A ground-state bootstrap for a spin-½ chain with YIY, XZ, ZX and X terms

Each site n ∈ ℤ has a spin ½, with Pauli matrices Xₙ, Yₙ, Zₙ, and

H = Σₙ [−YₙYₙ₊₂ − 0.5 (XₙZₙ₊₁ + ZₙXₙ₊₁) + 1.5 Xₙ].

Without a trial state, bound ⟨XₙZₙ₊₁⟩ and the energy per site, e, in every translation-invariant ground state.

Bounds are rounded outwards (lower ones down, upper ones up). Widths and percentages come from the printed bounds.

A ground state is stationary and no local operator A can lower its energy, so ⟨[H, A]⟩ = 0 and ⟨A†[H, A]⟩ ≥ 0. Here

[H, Xₙ] = 2i(−0.5Xₙ₋₁Yₙ − 0.5YₙXₙ₊₁ + Yₙ₋₂Zₙ + ZₙYₙ₊₂),
[H, Yₙ] = 2i(1.5Zₙ + 0.5Xₙ₋₁Xₙ − 0.5Zₙ₋₁Zₙ + 0.5XₙXₙ₊₁ − 0.5ZₙZₙ₊₁),
[H, Zₙ] = 2i(−1.5Yₙ + 0.5Zₙ₋₁Yₙ + 0.5YₙZₙ₊₁ − Yₙ₋₂Xₙ − XₙYₙ₊₂).

A semidefinite program over locally translation-invariant density matrices on four spins gives only ⟨XₙZₙ₊₁⟩ ≥ −0.708. Each line adds one equation, or the real part of one inequality, rescaled and with its strings translated to the origin. It was picked for its gain and brevity, from up to 12 violated ones tried at that step. Its value at the previous optimum and the program's new bound follow.
- A = 2Y₁ − 2iZ₁ + iZ₁Z₂: ⟨17X₁ − 14Z₁ − 13X₁Z₂ + 2Y₁Y₂ − 7Z₁X₂ − 12Y₁Y₃ + 2Z₁Z₃ + 4Y₁Z₂Y₃ + 2Z₁X₂Z₃ + 4Y₁Y₃Z₄⟩ ≤ −14 (was 9.19), and now ⟨XₙZₙ₊₁⟩ ≥ −0.465.
- A = X₁Y₂: ⟨X₁ + 3X₁Z₂ + X₁X₂X₃ − X₁Y₂Y₃ − X₁Z₂Z₃ + 2Z₁Y₂Y₃ + 2Y₁Z₃Y₄⟩ = 0 (was −2.29), and now ⟨XₙZₙ₊₁⟩ ≥ −0.302.
- A = X₂ − 2iY₂ − Z₂: ⟨7X₁ − 5Z₁ − 2X₁X₂ − 10X₁Z₂ − 10Z₁X₂ − 2Z₁Z₂ − 8Y₁Y₃⟩ ≤ −12 (was −5.36), and now ⟨XₙZₙ₊₁⟩ ≥ −0.011.
- A = Y₁Y₂Y₃: ⟨3Y₁Y₂Z₃ + 3Y₁Z₂Y₃ + 3Z₁Y₂Y₃ + X₁X₂Y₃Y₄ + Y₁Y₂X₃X₄ − Y₁Y₂Z₃Z₄ − Z₁Z₂Y₃Y₄⟩ = 0 (was 1.81), and now ⟨XₙZₙ₊₁⟩ ≥ 0.035.

Starting afresh from ⟨XₙZₙ₊₁⟩ ≤ 0.708:
- A = X₁Y₂: ⟨X₁ + 3X₁Z₂ + X₁X₂X₃ − X₁Y₂Y₃ − X₁Z₂Z₃ + 2Z₁Y₂Y₃ + 2Y₁Z₃Y₄⟩ = 0 (was 2.12), and now ⟨XₙZₙ₊₁⟩ ≤ 0.672.
- A = 2Y₂ − 2iZ₂ + iZ₁Z₂: ⟨17X₁ − 14Z₁ − 7X₁Z₂ + 2Y₁Y₂ − 13Z₁X₂ − 12Y₁Y₃ + 2Z₁Z₃ + 4Y₁Z₂Y₃ + 2Z₁X₂Z₃ + 4Z₁Y₂Y₄⟩ ≤ −14 (was 0.98), and now ⟨XₙZₙ₊₁⟩ ≤ 0.623.
- A = Y₁Y₂Y₃: ⟨3Y₁Y₂Z₃ + 3Y₁Z₂Y₃ + 3Z₁Y₂Y₃ + X₁X₂Y₃Y₄ + Y₁Y₂X₃X₄ − Y₁Y₂Z₃Z₄ − Z₁Z₂Y₃Y₄⟩ = 0 (was −2.14), and now ⟨XₙZₙ₊₁⟩ ≤ 0.573.
- A = Y₁ − iZ₁: ⟨6X₁ − 4Z₁ − 3X₁Z₂ − 3Z₁X₂ − 4Y₁Y₃⟩ ≤ −6 (was −4.97), and now ⟨XₙZₙ₊₁⟩ ≤ 0.533.

Starting afresh from e ≤ 2.007:
- A = Y₁Y₂ − 2iZ₁Y₂: ⟨15X₁ − 2Z₁ + 6X₁X₂ − 3X₁Z₂ − 7Z₁X₂ − 8Y₁Y₃ − 2X₁X₂Z₃ − 2X₁Z₂X₃⟩ ≤ −6 (was 24.54), and now e ≤ 0.036.
- A = 2Y₂ − 2iZ₂ − X₁Y₂: ⟨15X₁ − 12Z₁ − 12X₁X₂ − 15X₁Z₂ − 13Z₁X₂ + 4X₁Z₃ − 20Y₁Y₃ + 4X₁X₂Z₃ + 4X₁Z₂X₃⟩ ≤ −24 (was 8.35), and now e ≤ −0.548.
- A = 2Y₁Y₂ − iZ₁Y₂: ⟨30X₁ − 4Z₁ + 12X₁X₂ − 9X₁Z₂ − 11Z₁X₂ − 4Y₁Y₃ − 4X₁X₂Z₃ − 4X₁Z₂X₃⟩ ≤ −12 (was −6.64), and now e ≤ −0.746.

The state may be averaged over complex conjugation and over the Pauli strings that commute with H, which settles many equations. With the remaining ones that fit the window (for single strings A within it), and the inequalities of all A on k adjacent spins, the bounds are as follows. Widths are those of e, relative to the estimate |e| ≈ 1.88581 from the trial state below.

spins | k | equations | ⟨XₙZₙ₊₁⟩ | e | width / |e| | time
3 | 1 | 1 | 0.043 to 0.672 | −2.062 to −0.740 | 70% | 0.08 s
4 | 2 | 6 | 0.185 to 0.452 | −1.992 to −1.706 | 15% | 0.2 s
5 | 3 | 28 | 0.297 to 0.408 | −1.9146 to −1.800 | 6.1% | 2 s
6 | 3 | 120 | 0.308 to 0.400 | −1.914 to −1.803 | 5.9% | 32 s

A matrix-product state of bond dimension 32 has ⟨XₙZₙ₊₁⟩ = 0.3842 and proves e ≤ −1.88581. On five spins:

conditions | ⟨XₙZₙ₊₁⟩
equations only | −0.522 to 0.480
equations, k = 1 | 0.197 to 0.427
equations, k = 2 | 0.256 to 0.412
equations, k = 3 | 0.297 to 0.408
e ≤ −1.88581 only | 0.238 to 0.494
equations, k = 3, e ≤ −1.88581 | 0.342 to 0.406

The interval from commutators, of width 0.111, is 2.3 times narrower than the one from the trial energy, of width 0.256. On five spins positivity alone gives e ≥ −1.9169, and commutators raise that to −1.9146, closing about 7% of its gap to −1.88581. Without a trial state, the best bounds are 0.308 ≤ ⟨XₙZₙ₊₁⟩ ≤ 0.400 and −1.914 ≤ e ≤ −1.803. They come from the first table's row for six spins. The programs' certificates are not printed.